Lehmann's bounds on three ¹Σg⁺ levels of He₃H₂⁶⁺ (line, R = 1.5 bohr)

Two electrons move in the continuum around fixed nuclei: H(1), He(1), He(2), He(3) and H(2) lie on a line in that order, with spacing R, where R = 1.5. In atomic units Ĥ = h₁ + h₂ + 1/r₁₂, with h = −∇²/2 − 1/r_H(1) − 2/r_He(1) − 2/r_He(2) − 2/r_He(3) − 1/r_H(2). Energies omit the nuclear repulsion, 2·2/1.5 + 2·4/1.5 + 2·2/3 + 4/3 + 2·2/4.5 + 1/6 ≈ 11.722. The point group is D∞h, of whose rotations about the z axis only multiples of 45° are used to sort the states. In the sector ¹Σg⁺ (totally symmetric), the levels are E₀ ≤ E₁ ≤ …, with each multiplet counted once. Enclose the lowest few together.

Energy bounds are rounded outwards (lower ones and ρ down, upper ones up), and certified gaps are rounded up. Heights above E₀ and their percentages come from the printed bounds.

The states of h below −1.59 are counted by the eigenvalues above 1 of its Birman–Schwinger kernel. Expanding that in 1925 Sturmians, with a bound on the rest, shows that eigenvalue number 24 is at most 0.98, so there are only 23: 5×σg + 4×σu + 3×πu + 2×πg + δg + δu. Gaussian orbitals |i⟩ approximate those, and 2×σg + 2×σu + πg more allow for correlation. Bounds on their residuals prove h ≥ Σ eᵢ|i⟩⟨i| − 1.59(1 − P), where P projects on all 29. These are the main ones used below, with their radius about the centre of charge, their mean inverse distance from each kind of centre (which shows where they sit) and their e:

orbital | √⟨r²⟩ | ⟨1/r_H(1)⟩ | ⟨1/r_He(1)⟩ | ⟨1/r_He(2)⟩ | e
1σg | 1.04 | 0.36 | 0.83 | 1.70 | −5.498
1σu | 1.63 | 0.44 | 1.22 | 0.70 | −4.861
2σg | 1.62 | 0.45 | 1.09 | 1.16 | −4.348
2σu | 2.7 | 0.69 | 0.55 | 0.51 | −2.896
3σg | 2.9 | 0.70 | 0.57 | 0.43 | −2.689
4σg | 2.2 | 0.34 | 0.47 | 0.73 | −2.573

Without repulsion a configuration has its bare energy, the sum of its e. A state with an electron outside P is only known to lie above −5.498 − 1.59 = −7.088, a ceiling on every bound from these orbitals. Bazley's projection restores part of the repulsion: by Cauchy–Schwarz, 1/r₁₂ is at least the operator that is (Q r₁₂ Q)⁻¹ on a set Q of configurations and 0 elsewhere, so that replacement lowers every level.

Alone in Q, a configuration is lifted by 1/⟨r₁₂⟩, which is less than its true ⟨1/r₁₂⟩, while the others stay at their bare energies. The lowest few are:

sector | configuration | bare | ⟨r₁₂⟩ | bare + 1/⟨r₁₂⟩ | ⟨1/r₁₂⟩
¹Σg⁺ | (1σg)² | −5.498 − 5.498 = −10.996 | 1.317 | −10.24 | 1.05
¹Σg⁺ | 1σg 2σg | −5.498 − 4.348 = −9.846 | 1.619 | −9.23 | 1.04
¹Σg⁺ | (1σu)² | −4.861 − 4.861 = −9.722 | 1.997 | −9.22 | 0.847
¹Σg⁺ | (2σg)² | −4.348 − 4.348 = −8.696 | 1.990 | −8.19 | 0.808
¹Σg⁺ | 1σg 3σg | −5.498 − 2.689 = −8.187 | 2.925 | −7.85 | 0.452
¹Σg⁺ | 1σg 4σg | −5.498 − 2.573 = −8.071 | 2.214 | −7.62 | 0.608
¹Σg⁺ | 1σu 2σu | −4.861 − 2.896 = −7.757 | 2.727 | −7.39 | 0.580

That projection supplies a ρ ≤ Eₙ. Take the lowest n Ritz functions ψ of K correlated Gaussians, with upper bounds λ and residuals r = (Ĥ − λ)ψ. If their matrix of (Ĥ − x)(Ĥ − ρ) has k negative eigenvalues, then at least k levels lie between x and ρ, so Eₙ₋ₖ > x. That is Lehmann's bound. Even with half its kinetic energy, h is certified to stay above −8.7. So with T the electrons' kinetic energy and any s > 0, Ĥ + c ≥ (T + s)/2 for c = 17.4 + s/2. Dividing the product by Ĥ + c gives a weighted bound, in which (ρ + c)μ takes the place of ‖r‖² when x is near λ, for a certified μ ≥ 2⟨r|(T + s)⁻¹|r⟩. For comparison, "one by one" estimates the gap from applying that to single functions from the top down, each taking as its ρ the better of the result for the level above and Bazley's bound on it.

¹Σg⁺ has 7·8/2 (σg⊗σg) + 6·7/2 (σu⊗σu) + 3·4/2 (πu⊗πu) + 3·4/2 (πg⊗πg) + 1·2/2 (δg⊗δg) + 1·2/2 (δu⊗δu) = 63 configurations. With Q made from the lowest orbitals:

orbitals | size of Q | E₀ ≥ | E₁ ≥ | E₂ ≥ | E₃ ≥
1 | 1 | −10.237 | −9.846 | −9.722 | −8.696
2 | 2 | −10.217 | −9.846 | −9.172 | −8.696
3 | 4 | −10.190 | −9.260 | −8.853 | −8.187
5 | 5 | −10.185 | −9.258 | −8.853 | −8.187
7 | 10 | −10.182 | −9.245 | −8.833 | −8.071
11 | 18 | −10.172 | −9.236 | −8.810 | −8.010
23 | 36 | −10.165 | −9.227 | −8.804 | −7.998
25 | 47 | −10.164 | −9.221 | −8.783 | −7.980
29 | 63 | −10.155 | −9.212 | −8.766 | −7.967

Take n = 3, ρ = −7.967, s = 5 and c = 19.9. In brackets is each Ritz value's gap to its weighted lower bound, with both rounded outwards:

K | λ₀ | λ₁ | λ₂ | seconds
12 | −10.053 (0.861) | −9.118 (1.307) | −8.572 (1.257) | 0.2
24 | −10.098 (0.154) | −9.145 (0.383) | −8.634 (0.780) | 0.6
48 | −10.108 (0.031) | −9.162 (0.069) | −8.656 (0.160) | 1.7
96 | −10.1107 (0.0039) | −9.165 (0.011) | −8.660 (0.025) | 7.8
192 | −10.11095 (0.00043) | −9.16555 (0.00090) | −8.6610 (0.0024) | 30
384 | −10.110976 (0.000043) | −9.16558 (0.00011) | −8.66105 (0.00025) | 120

At K = 384, the certified gaps compare with the estimates from the matrix's diagonal alone:

level | ‖r‖²/(ρ − λ) | unweighted gap | μ(ρ + c)/(ρ − λ) | weighted gap | one by one
E₀ | 0.155/2.143976 ≈ 0.072 | 0.073 | 7.42×10⁻⁶·11.933/2.143976 ≈ 4.1×10⁻⁵ | 0.000043 | 8.4×10⁻⁵
E₁ | 0.176/1.19858 ≈ 0.15 | 0.15 | 1.03×10⁻⁵·11.933/1.19858 ≈ 0.00010 | 0.00011 | 0.00023
E₂ | 0.168/0.69405 ≈ 0.24 | 0.25 | 1.40×10⁻⁵·11.933/0.69405 ≈ 0.00024 | 0.00025 | 0.00024

level | leading configurations (uncertified) | best enclosure | height above E₀
E₀ | (1σg)² 88%, 1σg 2σg 7% | [−10.111019, −10.110976] | —
E₁ | (1σu)² 55%, 1σg 2σg 28% | [−9.16569, −9.16558] | [0.945286, 0.945439] (±0.0081%)
E₂ | 1σg 2σg 58%, (1σu)² 30% | [−8.66130, −8.66105] | [1.449676, 1.449969] (±0.010%)